Building the Kantorovich potential of three electrons on 13 sites of a triangular lattice

A finite lattice model has three electrons, at most one per site. Along two unit vectors at 60°, the sites are A (4,0), B (1,1), C (2,1), D (3,1), E (4,1), F (1,2), G (2,2), H (3,2), J (0,3), K (1,3), L (2,3), M (3,3), P (2,4):

       A
  B C D E
   F G H
  J K L M
       P

The Coulomb pair energy 60/r is rounded to w = 60, 35, 30, 23, 20, 17, 17 at squared distances r² = 1, 3, 4, 7, 9, 12, 13. The mean occupations are ρ = A 0.1, B 0.1, C 0.3, D 0.3, E 0.15, F 0.25, G 0.5, H 0.35, J 0.1, K 0.3, L 0.3, M 0.15, P 0.1. A plan is a mixture of configurations (lists of occupied sites) with these means, and V is the least mean repulsion of any plan. No quantum state with these occupations has less.

The pair energies are
   B  C  D  E  F  G  H  J  K  L  M  P
A 23 35 60 60 23 30 35 17 20 23 23 17
B    60 30 20 60 35 23 35 30 23 17 17
C       60 30 60 60 35 30 35 30 23 20
D          60 35 60 60 23 30 35 30 23
E             23 35 60 17 23 30 35 23
F                60 30 60 60 35 23 23
G                   60 35 60 60 35 30
H                      23 35 60 60 35
J                         60 30 20 23
K                            60 30 35
L                               60 60
M                                  60

Given any potential u on the sites, call a configuration's repulsion minus its sum of u its net energy. If c is the lowest of the 286 net energies, averaging gives V ≥ c + Σ u_i ρ_i. Start from u = 0. The lowest configurations are ABP, AJP, so V ≥ c = 23 + 17 + 17 = 57.

If every lowest configuration has at most k electrons in a set S, but ρ(S) > k, raising u on S by δ gains δ(ρ(S) − k), until a fuller configuration ties. Each step scans many sets for an S with a large gain. It lists the configurations that are lowest, then one that ties with them soonest and its present net energy.
1. S = CDGHKL has ρ = 2.05 but gets none from ABP, AJP. ABL has 1 there, at 69, so δ = 12. Now u = (0, 0, 12, 12, 0, 0, 12, 12, 0, 12, 12, 0, 0), c = 57, V ≥ 81.6.
2. S = CDFGHKL has ρ = 2.3 but gets at most 1 from ABL, ABP, AJP, DJP. CHK has 3 there, at 105 − 12 − 12 − 12 = 69, so δ = 12/2 = 6. Now u = (0, 0, 18, 18, 0, 6, 18, 18, 0, 18, 18, 0, 0), c = 51, V ≥ 89.4.
3. S = DEGH has ρ = 1.3 but gets at most 1 from ABL, CHK, DJP. EGJ has 2 there, at 87 − 18 = 69, so δ = 18. Now u = (0, 0, 18, 36, 18, 6, 36, 36, 0, 18, 18, 0, 0), c = 33, V ≥ 94.8.
4. S = FGHLM has ρ = 1.55 but gets at most 1 from CHK, DJP, EGJ. DFL has 2 there, at 105 − 36 − 6 − 18 = 45, so δ = 12. Now u = (0, 0, 18, 36, 18, 18, 48, 48, 0, 18, 30, 12, 0), c = 21, V ≥ 101.4.
5. S = ACDG has ρ = 1.2 but gets 1 from CHK, DFL, EGJ. AGM has 2 there, at 88 − 48 − 12 = 28, so δ = 7. Now u = (7, 0, 25, 43, 18, 18, 55, 48, 0, 18, 30, 12, 0), c = 14, V ≥ 102.8.
6. S = GKL has ρ = 1.1 but gets 1 from AGM, CHK, DFL, EGJ. AGL has 2 there, at 113 − 7 − 55 − 30 = 21, so δ = 7. Now u = (7, 0, 25, 43, 18, 18, 62, 48, 0, 25, 37, 12, 0), c = 7, V ≥ 103.5.
7. S = CFG has ρ = 1.05 but gets 1 from AGL, AGM, CHK, DFL, EGJ. CGM has 2 there, at 118 − 25 − 62 − 12 = 19, so δ = 12. Now u = (7, 0, 37, 43, 18, 30, 74, 48, 0, 25, 37, 12, 0), c = −5, V ≥ 104.1.
8. S = BJKLMP has ρ = 1.05 but gets 1 from AGL, AGM, CGM, CHK, DFL, EGJ. BGM has 2 there, at 87 − 74 − 12 = 1, so δ = 6. Now u = (7, 6, 37, 43, 18, 30, 74, 48, 6, 31, 43, 18, 6), c = −11, V ≥ 104.4.
9. S = FGK has ρ = 1.05 but gets 1 from AGL, AGM, BGM, CGM, CHK, DFL, EGJ. EGK has 2 there, at 118 − 18 − 74 − 31 = −5, so δ = 6. Now u = (7, 6, 37, 43, 18, 36, 80, 48, 6, 37, 43, 18, 6), c = −17, V ≥ 104.7.
10. S = FGHP has ρ = 1.2 but gets 1 from AGL, AGM, BGM, CGM, CHK, DFL, EGJ, EGK. AGP has 2 there, at 77 − 7 − 80 − 6 = −16, so δ = 1. Now u = (7, 6, 37, 43, 18, 37, 81, 49, 6, 37, 43, 18, 7), c = −18, V ≥ 104.9.

The lowest configurations can now be mixed into ρ, and such a plan attains the bound:
probability | configuration | repulsion | sum of u
0.25 | CHK | 35 + 35 + 35 = 105 | 123
0.25 | DFL | 35 + 35 + 35 = 105 | 123
0.05 | AGL | 30 + 23 + 60 = 113 | 131
0.05 | AGM | 30 + 23 + 35 = 88 | 106
0.05 | BGH | 35 + 23 + 60 = 118 | 136
0.05 | BGM | 35 + 17 + 35 = 87 | 105
0.05 | CGM | 60 + 23 + 35 = 118 | 136
0.05 | DGP | 60 + 23 + 30 = 113 | 131
0.05 | EGJ | 35 + 17 + 35 = 87 | 105
0.05 | EGK | 35 + 23 + 60 = 118 | 136
0.05 | EGP | 35 + 23 + 30 = 88 | 106
0.05 | GHJ | 60 + 35 + 23 = 118 | 136
Hence V = 0.25·105 + 0.25·105 + 0.05·113 + 0.05·88 + 0.05·118 + 0.05·87 + 0.05·118 + 0.05·113 + 0.05·87 + 0.05·118 + 0.05·88 + 0.05·118 = 104.9, which is 71.85 below the mean field, Σ_{i<j} w_ij ρ_i ρ_j ≈ 176.75. Relative to that 71.85, the gap was 67% initially, 22% after step 2, 2.9% after step 5, 0.70% after step 8 and 0.28% after step 9.

Since c doesn't depend on ρ, the same u is a tangent bound for every other density:
charge moved | tangent bound | exact | an optimal plan
0.1 from D to E | 104.9 − 0.1·25 = 102.4 | 102.45 | 0.3 CHK + 0.2 DFL + 0.1 BGM + 0.1 EGP + 0.05 AGL + 0.05 AGM + 0.05 EFG + 0.05 EGJ + 0.05 EGL + 0.05 GHJ
0.15 from L to B | 104.9 − 0.15·37 = 99.35 | 100.65 | 0.3 CHK + 0.15 DFL + 0.1 AGP + 0.1 BEG + 0.1 BGM + 0.1 DGJ + 0.05 BGH + 0.05 DFM + 0.05 EFG
0.2 from L to E | 104.9 − 0.2·25 = 99.9 | 102.35 | 0.25 CHK + 0.15 DGM + 0.1 AFH + 0.1 BEG + 0.1 DFL + 0.1 EGJ + 0.05 CEK + 0.05 DGP + 0.05 EFG + 0.05 EGP
0.5 from G to A | 104.9 − 0.5·74 = 67.9 | 86 | 0.2 AFH + 0.15 ACL + 0.15 AHK + 0.1 CEL + 0.1 DJM + 0.05 ABL + 0.05 ADK + 0.05 BDP + 0.05 CEK + 0.05 DFP + 0.05 DKM